Temple's bound with a proved gap for a C₈H₈ hydrocarbon with one triangle in the Hubbard model

The molecule is C₈H₈, with the SMILES C=CC=CC1=CC1=C. Its eight carbons, numbered in that order, have one π orbital each, and the eight bonds are 1–2–…–8 and 5–7. The Hamiltonian is H = −t Σ hᵢⱼ + U Σ nᵢ↑nᵢ↓, where hᵢⱼ = Σσ (c†ᵢσ cⱼσ + h.c.) hops along a bond. Here t = 1 and U = 0.5, so energies are in units of t.

With eight π electrons and total spin 1, this finite lattice model has 2,352 multiplets, with energies E₀ ≤ E₁ ≤ …. We bound E₀ from both sides, using only products of the Hamiltonian with vectors.

Bounds are rounded outwards: lower ones (including Temple's ρ) down, and upper ones (the mean energies) up. Differences and percentages come from the printed numbers.

Temple's inequality says that a state with mean energy m and variance σ² gives E₀ ≥ m − σ²/(ρ − m), provided that m < ρ ≤ E₁. It follows from ⟨(H − E₀)(H − ρ)⟩ ≥ 0. A Ritz value for E₁ is an upper bound, so it can't serve as ρ. But the repulsion is positive, so no level Eⱼ falls as U grows, and at U = 0 all are known. The Hückel levels are −2.3455, −1.5988, −0.7784, −0.2449, 0.4197, 1.2246, 1.4638 and 1.8596. Listing their occupations from the lowest up, the free triplets begin:

level | occupations | energy
E₀ | 22211 | −9.2706
E₁ | 22121 | −8.7371
E₂ | 222101 | −8.4657
E₃ | 2221001 | −8.2265
E₄ | 22112 | −8.0725
E₅ | 221201 | −7.9322

The free E₁ gives ρ = −8.738, but at U = 0.5 the best trial state has m = −8.377870, which is above it. So start from E₅ ≥ −7.933 and raise U in steps, with the start and the steps planned from the numerical low spectrum up to the final U. Eⱼ ≥ x means that at most j levels lie below x, so finding i of them in a window under x leaves at most j − i below the window, there and at all larger U. Residuals verify each value to 10⁻⁴ (0.01 s in all, without the planning).

U | known | eigenvalues found below that | conclusion
0.05 | E₅ ≥ −7.933 | −7.9802 | E₄ ≥ −7.981
0.1 | E₄ ≥ −7.981 | −8.0441 | E₃ ≥ −8.045
0.2 | E₃ ≥ −8.045 | −8.1035 | E₂ ≥ −8.104
0.3 | E₂ ≥ −8.104 | −8.1867 | E₁ ≥ −8.187

So ρ = −8.187 is valid at U = 0.5, whereas such a chain from E₃ or E₄ is estimated to end near −8.37 or −8.28. The trial states are Lanczos vectors grown from the free ground triplet, which has Σ⟨nᵢ↑nᵢ↓⟩ = 0.294 + 0.274 + 0.262 + 0.336 + 0.186 + 0.152 + 0.191 + 0.156 = 1.851, and so m ≈ −9.2706 + 0.5×1.851. The tridiagonal matrix begins with −8.35, −3.07, −3.17, −1.51, 0.42 on its diagonal and 0.38, 1.82, 2.45, 3.97 beside it. Lehmann's bound is Temple's for the vector of the same Krylov space that makes it highest. Widths are shares of the 0.0323 that m gains in all.

Lanczos steps | m ≥ E₀ | σ² | ρ − m | Temple | width | Lehmann | width
0 | −8.3456 | 0.143 | 0.1586 | −9.25 | 2800% | −9.25 | 2800%
1 | −8.3726 | 0.01676 | 0.1856 | −8.463 | 280% | −8.454 | 252%
2 | −8.376 | 0.00476 | 0.189 | −8.402 | 80% | −8.396 | 62%
3 | −8.3771 | 0.00243 | 0.1901 | −8.390 | 40% | −8.3846 | 23%
4 | −8.3775 | 0.000958 | 0.1905 | −8.3826 | 16% | −8.3805 | 9.3%
6 | −8.37778 | 0.000291 | 0.19078 | −8.3794 | 5.0% | −8.37851 | 2.3%
8 | −8.37785 | 0.000060 | 0.19085 | −8.37817 | 0.99% | −8.37802 | 0.53%
10 | −8.377870 | 0.000016 | 0.190870 | −8.377954 | 0.26% | −8.377910 | 0.12%

Taking E₀ ≈ −8.377870, after one step the upper bound is off by 0.0053 and Temple's by 0.085. The inequality allows the admixed states to sit at ρ, 0.191 above E₀, while their typical excitation energy σ²/(m − E₀) is 0.01676/0.0053 ≈ 3.2. The numerical E₁ ≈ −7.834 in place of ρ would narrow Temple's last bracket by a factor of 2.85. Temple's last bound is −8.377954, and Lehmann's best gives −8.377910 ≤ E₀ ≤ −8.377870. This triplet is nondegenerate, with the next at least 0.190870 higher.